Bazley's bounds for two electrons on a sphere around a magnetic monopole

Two electrons on a sphere that is pierced evenly by five flux quanta have H = ½(π₁² + π₂²) + V, with V = 2/r along the chord r, for unit radius. For a radius of 2 bohr the energy is E/4 hartree. The π are kinetic momenta, every Landau level is kept, and there is no Zeeman term. E is the lowest level with total angular momentum 0, whose states are spatially antisymmetric.

Bounds are rounded outwards (lower ones down, upper ones up). Gaps come from the printed numbers.

Write the state as f(r) times the free state in the lowest Landau level. On f, H = 5/2 + K + V, and means ⟨…⟩ have the weight r¹¹ on [0, 2]. Here Krᵏ = ¼k(k + 12) rᵏ − k(k + 10) rᵏ⁻², so Kr² = −24 + 7r² and Kr⁴ = −56r² + 16r⁴. ⟨Krᵏ⟩ = 0 and ⟨r⟩ = 24/13 give ⟨r⁻¹⟩ = 6/11, ⟨r²⟩ = 24/7, ⟨r³⟩ = 32/5, ⟨r⁴⟩ = 12, ⟨r⁵⟩ = 384/17, ⟨r⁶⟩ = 128/3, ⟨r⁷⟩ = 1536/19, ⟨r⁸⟩ = 768/5 and ⟨r⁹⟩ = 2048/7.

K has eigenfunctions f₀ = 1, f₁ = 1 − (7/24)r² and f₂ = 1 − (2/3)r² + (3/28)r⁴, at 0, 7 and 16, and ⟨f₁²⟩ = ⟨1 − (7/12)r² + (49/576)r⁴⟩ = 1 − 2 + 49/48 = 1/48 and ⟨f₂²⟩ = ⟨1 − (4/3)r² + (83/126)r⁴ − (1/7)r⁶ + (9/784)r⁸⟩ = 1 − 32/7 + 166/21 − 128/21 + 432/245 = 1/735. If P projects on the first n, Schwarz's inequality gives Bazley's V ≥ P(PV⁻¹P)⁻¹P. K plus this smaller operator is an n × n matrix with all other levels untouched, so its levels are lower bounds. V⁻¹ = r/2 needs
⟨f₀|r|f₀⟩ = ⟨r⟩ = 24/13
⟨f₀|r|f₁⟩ = ⟨r − (7/24)r³⟩ = 24/13 − 28/15 = −4/195
⟨f₁|r|f₁⟩ = ⟨r − (7/12)r³ + (49/576)r⁵⟩ = 24/13 − 56/15 + 98/51 = 38/1105
⟨f₀|r|f₂⟩ = ⟨r − (2/3)r³ + (3/28)r⁵⟩ = 24/13 − 64/15 + 288/119 = −8/23205
⟨f₁|r|f₂⟩ = ⟨r − (23/24)r³ + (19/63)r⁵ − (1/32)r⁷⟩ = 24/13 − 92/15 + 2432/357 − 48/19 = −172/146965
⟨f₂|r|f₂⟩ = ⟨r − (4/3)r³ + (83/126)r⁵ − (1/7)r⁷ + (9/784)r⁹⟩ = 24/13 − 128/15 + 5312/357 − 1536/133 + 1152/343 = 15128/7201285.
Normalized, V⁻¹ ≈ [[0.9231, −0.07106, −0.004673], [−0.07106, 0.8253, −0.1099], [−0.004673, −0.1099, 0.7720]], which is inverted before rounding.
n = 1 gives the level 2/(24/13) ≈ 1.083 < 7, so E − 5/2 ≥ 1.083.
For n = 2, inverting and adding K gives [[1.0906, 0.0939], [0.0939, 8.2197]], with lowest eigenvalue 4.65515 − √(3.56455² + 0.0939²) ≈ 1.089 < 16, so E − 5/2 ≥ 1.089.
For n = 3, inverting and adding K gives [[1.091, 0.097, 0.020], [0.097, 8.244, 0.178], [0.020, 0.178, 17.321]], with lowest eigenvalue 1.090 < 27, so E − 5/2 ≥ 1.089.

From above, ⟨1/r − (7/24)r⟩ = 6/11 − 7/13 = 1/143 and ⟨1/r − (7/12)r + (49/576)r³⟩ = 6/11 − 14/13 + 49/90 = 167/12870 give the Ritz matrix [[1.091, 0.097], [0.097, 8.246]], with lowest eigenvalue 4.6685 − √(3.5775² + 0.097²) ≈ 1.090. Here are the bounds on E − 5/2, with gaps relative to V's shift of this level, about 1.09.
n | lower | upper | gap
1 | 1.0833 | 1.0910 | 0.71%
2 | 1.08932 | 1.08960 | 0.026%
4 | 1.0895697 | 1.0895733 | 0.00033%
8 | 1.089573116 | 1.089573133 | 1.6×10⁻⁶%
16 | 1.08957313231 | 1.08957313235 | 3.7×10⁻⁹%
Even functions miss the cusp f′(0)/f(0) = 2/11. Altogether 3.58957313231 ≤ E ≤ 3.58957313235.